The ground-state spin of Mn₈ as a singly bridged double cubane

All 8 sites are Mn³⁺ (s = 2). H = Σ J Sᵢ·Sⱼ over 13 bonds (model values, cm⁻¹):
J = 6 on 1–2, 1–3, 1–4, 2–3, 2–4, 3–4, 5–6, 5–7, 5–8, 6–7, 6–8, 7–8
J = −4 on 4–5
Without diagonalizing, which total spin from 0 to 16 has the least energy E(S)? M is the total Sᶻ.

Bounds are rounded outwards (lower ones down, upper ones up). Differences and the percentage come from the printed bounds.

Lieb–Mattis fails on the loop 1–2–3–1, with its 3 antiferromagnetic bonds. A best collinear state turns 2, 4, 5, 6 down and frustrates 1–3, 2–4, 5–6, 7–8, for an energy −304 + 2×96 = −112 and |M| = 0.

S(A) sums the spins on the sites A, and a ⊗ b → c gives the sizes of two spins and of their sum. In a coupled state Sᵢ acts as gᵢS(A) (projection theorem), with g = 1 at first. Joining A to B adds the energy K times the product S(A)·S(B), where K = Σ J gᵢgⱼ over the bonds between them:
  Align S(1,6) to 4: g = 1/2.
  Align S(4,5) to 4: g = 1/2, inner bonds −4×4 = −16.
  S₇ with S₈, 2 ⊗ 2 → 0: product (0 − 6 − 6)/2 = −6, K = 6, energy −36.
  S(1,6) with S(4,5), 4 ⊗ 4 → 0: product (0 − 20 − 20)/2 = −20, K = 2×6×(1/2)×(1/2) = 3, energy −60.
  S₂ with S₃, 2 ⊗ 2 → 0: product (0 − 6 − 6)/2 = −6, K = 6, energy −36.
So min E ≤ −16 − 2×36 − 60 = −148, with S = 0. A matrix-product state certifies E(0) ≤ −153.19. Any sector with a lower bound above that is out.

Split H − 6M into solvable pieces, whose minima add up to a lower bound. M′ is a piece's own M:
  −4 S₄·S₅ is least at 2 ⊗ 2 → 4: 4×(−4) = −16
  3 S(1,2,3,4)² − 6M′ is least at spin 0: 3×0 − 6×0 = 0; likewise S(5,6,7,8)²
The pieces' fields total 6 on every site. Subtract the squares' s(s+1) terms, 144. The sum is −16 − 144 = −160, so at M = S, E(S) ≥ −160 + 6S. That reaches −153.19 at S ≈ 1.14, and excludes S ≥ 2.

A moment bound minimizes ⟨H⟩ requiring only ⟨O†O⟩ ≥ 0 for spin polynomials O of a given degree (at degree 3, scalars and vectors on connected sites), and that S² acts as S(S+1) in the moments used. Optimality adds two facts about a sector's lowest state: ⟨[H, Sᵢ·Sⱼ×Sₖ]⟩ = 0, and ⟨[O, [H, O]]⟩ ≥ 0 for O = Σ c Sᵢ·Sⱼ. Certified bounds on E(S) (costs are for S = 0):
S | multiplets | degree 1 (5 moments, <0.1 s) ≥ | degree 2 (37, <0.1 s) ≥ | + optimality (37, <0.1 s) ≥ | + degree 3 (111, 0.4 s) ≥ | trial ≤
0 | 1085 | −168.01 | −153.70 | −153.70 | −153.22 | −153.19
1 | 3080 | −165.01 | −150.94 | −150.92 | −150.59 | −149.71
The spins not listed are already excluded.

Degree 1 removes none; degree 2 removes S = 1. E(0) is enclosed to 0.03 cm⁻¹ (0.020% of 153.19). So the ground state has S = 0, as the collinear state suggests. The lowest level of another spin lies between −150.59 + 153.19 = 2.6 and −149.71 + 153.22 = 3.51 cm⁻¹ higher.

Uncertified, symmetrized ⟨Sᵢ·Sⱼ⟩ at S = 0 in the last relaxation (trial state in brackets), for one bond of each symmetry class: −2.00 (−2.00) on 1–2, −1.89 (−1.89) on 1–4, 3.33 (3.33) on 4–5.